Delsarte–Yudin and Cohn–Woo three-point bounds for 22 particles on the sphere S⁵ with the long-range repulsion −r^(3/2)

N = 22 classical particles lie on the unit sphere in ℝ⁶, and r is the chord between two. The energy E sums −r^(3/2) over all 231 pairs, and E₀ is its minimum.

Bounds are rounded outwards (lower ones down, upper ones up). The percentages that pairs and triples leave or close come from the printed bounds.

With t = x·y = 1 − r²/2, a pair has f(t) = −(2 − 2t)^(3/4). The zonal polynomials of S⁵ are P₁ = t, P₂ = (6t² − 1)/5, P₃ = (8t³ − 3t)/5, P₄ = (80t⁴ − 48t² + 3)/35, … By the addition theorem, each structure factor S_k = 1 + (1/11) Σ_pairs P_k(t) is a sum of squares. For h = Σ c_k P_k,
E = 242 c₀ − 11 h(1) + Σ_pairs (f − h) + 11 Σ_(k≥1) c_k S_k,
so E₀ ≥ 242 c₀ − 11 h(1) if h ≤ f and c₁, c₂, … ≥ 0.

Where should h touch f? The uniform moments are ⟨t^j⟩ = 0, 1/6, 0, 1/16, … If S₁ to S_m vanished, a particle's 21 partners would have Σ t^j = 22⟨t^j⟩ − 1 = −1, 8/3, −1, 3/8, … up to j = m. Rule m, the Gauss or Radau quadrature for these sums, puts w partners at each root t of a polynomial. As f's derivatives are nonnegative, its Hermite interpolant there is an h ≤ f. Each has c_k ≥ 0, and proves E₀ ≥ 11 Σ w f. The last column is the rule's own 1 + Σ w P_(m+1)(t), which no real configuration can make negative. All entries are calculated from the unrounded t and w.
m | polynomial | t (w) | f(t) | lower bound | S_(m+1)
1 | 21t + 1 | −1/21 (21) | −1.742 | −402.29 | −3.1
2 | (t + 1)(12t − 1) | −1 (2.54), 1/12 (18.46) | −2.828, −1.576 | −398.936 | −2.4
3 | 9t² + 3t − 1 | −0.539 (7.15), 0.206 (13.85) | −2.324, −1.415 | −398.2718 | 0.58
At m = 4 the rule needs w = −1.2 at t = −1. Rule 3 has S₅ = 2.3, S₆ = 1.2, S₇ = 0.12, S₈ = 1.0, S₉ = 1.3, and nothing negative up to k = 16, so by duality those degrees add nothing.

For an explicit h of degree 3, round the nodes to −0.5, −0.5, 0.2, 0.2 (doubled where h is tangent). Calculated unrounded and shown to 6 decimals, f's divided differences are
order 0: −2.279507, −2.279507, −1.422624, −1.422624
order 1: 1.139754, 1.224119, 1.33371
order 2: 0.120523, 0.156557
order 3: 0.051478
h = −2.279507 + 1.139754(t + 0.5) + 0.120523(t + 0.5)² + 0.051478(t + 0.5)²(t − 0.2)
= −1.682074 + 1.26285t + 0.161705t² + 0.051478t³
= −1.655123 + 1.282154 P₁ + 0.134754 P₂ + 0.032174 P₃.
Here f − h = (t + 0.5)²(t − 0.2)² f⁽⁴⁾(ξ)/24 ≥ 0, h(1) = −0.20604 and E₀ ≥ −398.274.

Could real particles follow rule 3? Call its shells A, B. The polynomials ℓ_a = Σ ℓ_ak P_k that are 1 on shell a and 0 on the others are 0.2764 − 1.3416 P₁, 0.7236 + 1.3416 P₁. Sums of their products would be uniform averages, so a pair in shell c, at t, would carry 22 Σ ℓ_ak ℓ_bk P_k(t)/n_k − ℓ_a(1)δ_bc − ℓ_b(1)δ_ac triangles with the other sides a and b, where n_k = 1, 6 counts harmonics. The table uses the unrounded t and ℓ.
ab on c | Gram determinant | count
AA on A | −0.186 | 0.251
AB on A | 0.496 | 5.894
BB on A | 0.578 | 7.96
AA on B | 0.496 | 3.04
AB on B | 0.578 | 4.106
BB on B | 0.89 | 8.749
The count is positive, although a negative determinant forbids the triangle, for AA on A. About one particle, each of its B partners would see others at azimuthal cosines −0.608 (×4.106), 0.171 (×8.749), so (from the unrounded values) their structure factors on S⁴ would start 0, 0, 0.21, 1, 2.27, 0.73.

For three distinct particles x, y, z let u = x·y, v = x·z, p = y·z − uv and q = (1 − u²)(1 − v²). The zonal polynomials of the azimuths about x become Q₀ = 1, Q₁ = p, Q₂ = (5p² − q)/4, Q₃ = (7p³ − 3pq)/4, Q₄ = (21p⁴ − 14p²q + q²)/8, Q₅ = (33p⁵ − 30p³q + 5pq²)/8, … Averaged over triples, M_k[i, j] = 20⟨u^i v^j Q_k⟩ + ⟨u^(i+j) (1 − u²)^k⟩ is positive semidefinite, by the same addition theorem, and the Gram determinant requires q ≥ p². A semidefinite program adds this up to total degree D, and interval arithmetic verifies its bound.
D | moments | nearest shells t (w) with w > 0.06, uncertified | lower bound | seconds
6 | 22 | −0.54 (7.1), 0.21 (13.9) | no gain | 0.1
8 | 40 | −0.54 (7.1), 0.21 (13.9) | no gain | 0.3
10 | 66 | −0.64 (0.7), −0.53 (6.4), 0.08 (1.1), 0.21 (12.7) | −398.2680 | 0.7
12 | 101 | −0.66 (0.5), −0.53 (6.5), −0.19 (0.4), 0.16 (2.6), 0.22 (11.1) | −398.2673 | 1.9
14 | 146 | −0.71 (0.2), −0.55 (5.6), −0.45 (1.4), −0.09 (0.4), 0.21 (13.5) | −398.2667 | 6.6
16 | 203 | −0.62 (1.3), −0.52 (5.6), −0.26 (0.5), 0.15 (1.1), 0.21 (12.6) | −398.2661 | 27

The best of 1000 numerical descents has, numerically, 5 kinds of site (8 + 8 + 2 + 2 + 2), with t from −0.659 to 0.337. Its verified energy gives −398.2661 ≤ E₀ ≤ −398.2328. Random positions average −381.68, so the correlation energy (the amount that the upper bound saves) is 16.55. Pairs alone leave 0.24% of the correlation energy. Triples close 0% of that at D = 6, 0% at D = 8, 9.7% at D = 10, 11.5% at D = 12, 13.1% at D = 14 and 14.6% at D = 16, leaving 0.20%.

At D = 10 the gain over pairs (uncertified) falls to under 1% without q ≥ p², 26% without M₁ and under 1% without M₂. It stays above 95% without any one of M₀, M₃, M₄ and M₅. At D = 16, S₁ to S₅ are 0, 0, 0.0012, 0.63, 2.3 in the relaxed optimum (where 0 means under 10⁻⁴) and 9.8×10⁻⁹, 0.00077, 0.016, 0.80, 2.1 in the trial. On the trial, the certificate's slack comes from penalized triangles (56%), M₂ (23%), M₁ (10%), M₃ (6%) and smaller terms (5%).